Six spin-polarized electrons on Haldane's sphere at 2l = 9 with gate-screened repulsion

N = 6 spin-polarized electrons share the 10 orbitals of one Landau level on a sphere, a finite shell with l = 9/2. That is the value 2l = (3/2) N of the conjugate Laughlin ν = 2/3 state. With n_m the number of pairs of angular momentum 2l − m (m odd), and Haldane's pseudopotentials V_m as coefficients,
H = 0.404 n₁ + 0.2367 n₃ + 0.1853 n₅ + 0.1633 n₇ + 0.1554 n₉.
These are the rounded values for 1/r − 1/√(r² + 100) (in units of e²/εℓ) in the n = 0 Landau level, with r the chord in magnetic lengths ℓ and radius √(9/2). There is no neutralizing background. Bound the ground-state energy E.

Bounds are rounded outwards (lower ones down, upper ones up), and the certificate's constant down. Gaps come from the printed numbers, and the shares of the excess are rounded to sum to 100%.

The 5 numbers n_m ≥ 0 sum to 15. Spread evenly over the pair states they give 4.1949, the mean energy of all 210 states. The occupations 1100011110 of the L_z orbitals give E ≤ 3.9801. An unrestricted determinant (60 ms) gives E ≤ 3.9402. The best vector in 18 occupation states (10 ms) gives E ≤ 3.8196. Gaps to the best upper bound are given as shares of the 0.3753 gained below that mean.

Minimizing ⟨H⟩ over mean n_m, under conditions that every state obeys, bounds E from below. The rank-k density multipole has the square G_k = 6 + 2 Σ R_k(m) n_m ≥ 0, where the 6j symbol in R_k(m) = 10(−1)^m{9/2 9/2 9−m; 9/2 9/2 k} makes it a polynomial in x = (9 − m)(10 − m)/49.5 − 1: R₁ = x, R₂ = (99 x² + 2 x − 33)/64. The four holes form h_m = n_m − (1/5) w_m ≥ 0 pairs in a channel of w_m states, so n₁ ≥ 17/5, n₃ ≥ 13/5, n₅ ≥ 9/5 and so on.
With G₁ alone, the minimum 3.4663 has n₃ = 147/11 and n₅ = 18/11, where R₁ ≈ −0.152, −0.596 and G₁ = 0. Dually, with rounded multipliers, every V_m ≥ 0.2541 + 0.1156 R₁, and Σ R_k n_m ≥ −3, so E ≥ 15·0.2541 − 3·0.1156 ≥ 3.4647.
With G₁ and G₂ alone, the minimum 3.7211 has n₁ = 2.2, n₃ = 363/35 and n₉ = 17/7, where R₂ ≈ −0.182, −0.485, 1.000 and G₁ = G₂ = 0. Dually, again with rounded multipliers, every V_m ≥ 0.3112 + 0.2360 R₁ + 0.0801 R₂, so E ≥ 15·0.3112 − 3·0.3161 ≥ 3.7197.
With G₁, …, G₅ alone, the minimum 3.7291 has n₁ = 104/45, n₃ = 451/45, n₇ = 10/9 and n₉ = 14/9, where R₅ ≈ −0.238, −0.121, 0.288, −1.000 and G₁ = G₂ = G₅ = 0.
With G₁, …, G₆ alone, the minimum 3.7349 has n₁ ≈ 2.40, n₃ ≈ 9.64, n₅ ≈ 0.553, n₇ = 15/17 and n₉ ≈ 1.53, where R₆ ≈ −0.087, −0.425, 0.382, −0.485, 1.000 and G₁ = G₂ = G₅ = G₆ = 0.
Each row gives the bound, and the multipole that its minimum violates most, both from unrounded n_m.
conditions | E ≥ | gap | worst multipole | time
G_k, k ≤ 1 | 3.4663 | 94% | G₂ = −6.9 | <1 ms
G_k, k ≤ 2 | 3.7211 | 26% | G₇ = −4.9 | <1 ms
G_k, k ≤ 3 | 3.7211 | 26% | G₇ = −4.9 | <1 ms
G_k, k ≤ 4 | 3.7211 | 26% | G₇ = −4.9 | <1 ms
G_k, k ≤ 5 | 3.7291 | 24% | G₇ = −1.9 | <1 ms
G_k, k ≤ 6 | 3.7349 | 23% | G₇ = −2.1 | <1 ms
G_k, k ≤ 8 | 3.7569 | 17% | all ≥ 0 | <1 ms
all G_k, holes | 3.8109 | 2.3% | all ≥ 0 | <1 ms
Onsager's choice, subtracting the potential's own multipole expansion, gives 3.0440 (gap 207%).

A rounded certificate for the full linear program subtracts
0.0578 G₁ + 0.0972 h₁ + 0.0107 h₇ + 0.0168 h₉
from H, leaving the constant −0.002260 and pair energies ≥ 0.254187. So E ≥ 15·0.254187 − 0.002260 ≥ 3.8105. The best trial state's excess of 0.0091 over that sits, by unrounded values, in h₇ (52%), h₉ (35%) and h₁ (8%), with the other 5% in smaller terms. The unrounded certificate, which isn't printed, proves the stronger 3.8109.

For cubic O, O†O + OO† has no three-body part, so it constrains the n_m too. Its positivity for O = a†a†a† (T1: 9 blocks up to 2×2, 20 ms) gives 3.8147 (gap 1.3%). Adding O = a†a†a (T2: 13 blocks up to 5×5, 40 ms) gives 3.8180 (gap 0.43%). In all, 3.8180 ≤ E ≤ 3.8196, with the lower bound from the run with T2, whose own certificate isn't printed.

The mean n_m at each optimum, and the structure factor from all the unrounded n_m (uncertified):
m | x | spread evenly | linear program | + T1, T2 | best trial
1 | 0.45 | 5.67 | 3.40 | 3.40 | 3.41
3 | −0.15 | 4.33 | 6.15 | 6.55 | 6.57
5 | −0.60 | 3.00 | 4.25 | 3.28 | 3.20
7 | −0.88 | 1.67 | 1.00 | 1.42 | 1.43
9 | −1.00 | 0.33 | 0.20 | 0.35 | 0.39
G_k/6 for k = 1, …, 9, linear program: 0, 0.11, 1.22, 0.78, 0.54, 0.48, 0.12, 0.21, 0.55.
+ T1, T2: 0.00, 0.18, 1.01, 1.02, 0.51, 0.28, 0.18, 0.36, 0.46.
Best trial: 0.00, 0.19, 0.99, 1.04, 0.49, 0.27, 0.17, 0.38, 0.45.

Adding ⟨H⟩ ≤ 3.8196 and extremizing each quantity proves that every ground state has 3.40 ≤ ⟨n₁⟩ ≤ 3.43, 6.42 ≤ ⟨n₃⟩ ≤ 6.64, 5.77 ≤ ⟨G₄⟩ ≤ 6.50 and G₁ ≤ 0.0210. As L(L + 1) = 24.75 G₁, its angular momentum is L = 0, out of a possible 12.